A lower bound worked in full for selenoformaldehyde (H₂CSe), (4e, 3o)

The model geometry is planar C2v, with these bond lengths in Å: C–Se 1.74; each C–H 1.10. Angle: H1–C–H2 116°. H is the Coulomb Hamiltonian of 4 electrons in the 3 natural orbitals of a ¹A₁ CASSCF/cc-pVDZ solution, with 19 inner orbitals (10 a₁, 1 a₂, 3 b₁, 5 b₂) kept full.

Orbitals (C2v labels; main atomic weights):
1 (a₁): mixed; Se 4s 40%, Se 4p 30%
2 (b₁): π(C–Se); Se 4p 56%, C 2p 43%
3 (b₁): π*(C–Se); C 2p 55%, Se 4p 44%

With E_pq = Σ_σ a†_pσ a_qσ, and leaving out the constant energy of the nuclei and inner orbitals, H = Σ h_pq E_pq + ½ Σ (pq|rs)(E_pq E_rs − δ_qr E_ps). The integrals below, rounded to whole millihartrees (mEh), define this finite model, whose lower bounds say nothing about the continuum. Those not related to them by permutation symmetry are zero.
h₁₁ = −1764, h₂₂ = −1429, h₃₃ = −1244, h₂₃ = 17
(11|11) = 398, (22|22) = 382, (33|33) = 404, (11|22) = 346, (11|33) = 363, (22|33) = 381
(12|12) = 33, (13|13) = 55, (23|23) = 120
(11|23) = −18, (12|13) = −8, (22|23) = 19, (23|33) = 41

Enclose its lowest singlet energy E by a trial state and a certificate short enough to check.

Energy bounds are rounded outwards (lower ones down, upper ones up), and floors on eigenvalues are rounded down. Gaps come from the printed energies.

The determinant Φ with occupations |220⟩ has E₀ = 2h₁₁ + 2h₂₂ + (11|11) + (22|22) + 4(11|22) − 2(12|12) = −4288. These orthogonal functions have its spin:
E₃₂²Φ/2, with coupling to Φ (23|23) = 120, lies −2h₂₂ + 2h₃₃ − (22|22) + (33|33) − 4(11|22) + 4(11|33) + 2(12|12) − 2(13|13) = 416 above it
E₃₁²Φ/2, with coupling to Φ (13|13) = 55, lies −2h₁₁ + 2h₃₃ − (11|11) + (33|33) − 4(11|22) + 4(22|33) + 2(12|12) − 2(23|23) = 1012 above it
On Φ and these, H − E₀ has the lower triangle [0; 120, 416; 55, 33, 1012]. The coefficients 1, −0.26, −0.04 give E ≤ −4288 − 36.3728/1.0692 ≤ −4322.01. Full CI, which is numerically exact, gives E ≤ −4322.042, so the correlation energy E₀ − E is 34.042 mEh.

On 4 electrons, H is a sum over pairs of K = (h + h′)/3 + v, where h and h′ act on the pair's two electrons and v is their repulsion. A singlet has on average 3 singlet and 3 triplet pairs. Each costs at least K's lowest eigenvalue for its spin (the D condition). The normalized pair 11 has 2×(−1764)/3 + 398 = −778.0, and 12 has (−1764 − 1429)/3 + 346 ± 33. Here are K's blocks, as rounded lower triangles, each with a floor on its eigenvalues that was proved by exact elimination.
Singlet 11, 22, 23, 33: [−778.0; 33.0, −570.7; −11.3, 34.9, −390.0; 55.0, 120.0, 66.0, −425.3] ≥ −788.9
Singlet 12, 13: [−685.3; −20.3, −584.7] ≥ −689.3
Triplet 12, 13: [−751.3; −4.3, −694.7] ≥ −751.7
Triplet 23: −630.0
So E ≥ −3×788.9 − 3×751.7 = −4621.8, a gap of 881% of the correlation energy.

Holes give the Q condition. The full shell has the Fock elements F₁₁ = −1764 + 398 + 2×346 − 33 + 2×363 − 55 = −36, F₂₂ = −1429 + 382 + 2×346 − 33 + 2×381 − 120 = 254, F₃₃ = −1244 + 404 + 2×363 − 55 + 2×381 − 120 = 473 and F₂₃ = 49, and the energy tr(h + F) = −3746. Its 2 holes have −F for h and the same repulsion, and form one singlet pair.
Singlet 11, 22, 23, 33: [470.00; 33.00, −126.00; −11.31, −42.43, −226.00; 55.00, 120.00, −11.31, −542.00] ≥ −576.05
Singlet 12, 13: [161.00; −75.00, −19.00] ≥ −46.16
So E ≥ −3746 − 576.05 = −4322.05, which is exact but for rounding, since any state of one pair is allowed.